The spin of six strongly repelling electrons on a seven-site cluster with 13 bonds

The seven sites have one orbital each, and the 13 bonds are 1–2–3–4, 1–4, 1–6, 1–7, 2–4, 2–5, 2–6, 2–7, 3–5, 3–6 and 3–7. The Hamiltonian is H = −Σ tᵢⱼhᵢⱼ + U Σ nᵢ↑nᵢ↓, where hᵢⱼ = Σσ (c†ᵢσ cⱼσ + h.c.) hops along a bond. The hopping tᵢⱼ is 0.3 on 2–3, and 1 on the other bonds.

This finite Hubbard model holds six electrons, and E(S) is its lowest energy with total spin S. Which spin does the ground state have at large U, and from which U on can that be proved?

Each U that suffices for the proof is rounded up, as are bounds marked ≤. Ratios come from the printed numbers.

The one-electron levels are −3.702095, −0.681035, 0 (twice), 0.187116, 1.332371 and 2.863644. The fully polarized state fills the lowest six, for an energy of −2.8636 at any U. There is one hole, and the product of the matrix elements −t is negative around the loop through sites 1, 2 and 4, so Nagaoka's sign condition fails. Let T be the hopping, P project on states with no doubly occupied site, and Q = 1 − P. At U = ∞ only PTP is left.

S | multiplets in P | in Q | lowest of T | lowest of PTP
0 | 35 | 455 | −8.7663 | −2.7155
1 | 63 | 525 | −8.7663 | −3.0567
2 | 35 | 105 | −7.8981 | −3.1329
3 | 7 | 0 | −2.8636 | −2.8636

The quintet wins at U = ∞, and since that state feels no repulsion, its energy E* ≈ −3.1329 is an upper bound at every U. For another spin, let γ be the height of PTP above E*, and κ the depth of T below E*, so that Q(H − E*)Q ≥ U − κ. With B = QTP, the Schur complement shows that this spin lies above E* once U > κ + ‖B(PTP − E*)⁻¹B†‖, and more crudely once U > κ + ‖B‖²/γ. For S = 1 the crude value is about 5.6334 + 24.58/0.0762. Keeping all of QHQ gives the exact U at which the spin passes E*. Each value is rounded up and verified (0.4 s in all), and covers every larger U. S = 3 has no states in Q, and stays above E*.

S | κ | γ | ‖B‖² | U that suffices: crude | with the resolvent | with all of QHQ
0 | 5.6334 | 0.4174 | 26.05 | 68.1 | 53.5 | 46.2
1 | 5.6334 | 0.0762 | 24.58 | 329 | 221 | 215

So the ground state is a quintet for every U ≥ 215. The crude test asks for 1.53 times that, and the resolvent for 1.03 times. The quintet's own energy is lower at finite U, and an upper bound found at one U holds for all smaller U. Using it in place of E* extends the proof a step at a time.

from U | E(2) ≤ | first other spin to reach it | proved down to U
215 | −3.1990 | 1 | 115
115 | −3.2567 | 1 | 81.6
81.6 | −3.3076 | 1 | 65.1
65.1 | −3.3521 | 1 | 55.3
55.3 | −3.3910 | 1 | 48.8
48.8 | −3.4254 | 1 | 44.3
44.3 | −3.4552 | 1 | 41
41 | −3.4811 | 1 | 38.5

Together these prove S = 2 for all U ≥ 38.5, where we stop. Uncertified values of E(S) − E*, for the spins that depend on U, are:

U | S = 0 | S = 1 | S = 2
10 | −1.290 | −1.540 | −1.360
20 | −0.529 | −0.746 | −0.709
50 | 0.033 | −0.250 | −0.286
100 | 0.236 | −0.087 | −0.142
200 | 0.333 | −0.005 | −0.071
500 | 0.384 | 0.044 | −0.028
1000 | 0.401 | 0.060 | −0.014

Other electron numbers N < 7 go the same way. Near ties at U = ∞ are left undecided.

N | E* | other S | κ | γ | ‖B‖² | U with the resolvent | with all of QHQ
2 | −6.0763 (S = 0) | 1 | −1.6932 | 1.6932 | 0.00 | 0 | 0
3 | −6.1010 (S = 1/2) | 3/2 | −1.7179 | 1.7179 | 0.00 | 0 | 0
4 | −5.507 (S = 0 or 1, within 0.01) | – | – | – | – | – | –
5 | −4.5799 (S = 3/2) | 1/2 | 4.1864 | 0.0172 | 23.30 | 778 | 771
5 | the same | 5/2 | −0.3839 | 0.3839 | 0.00 | 0 | 0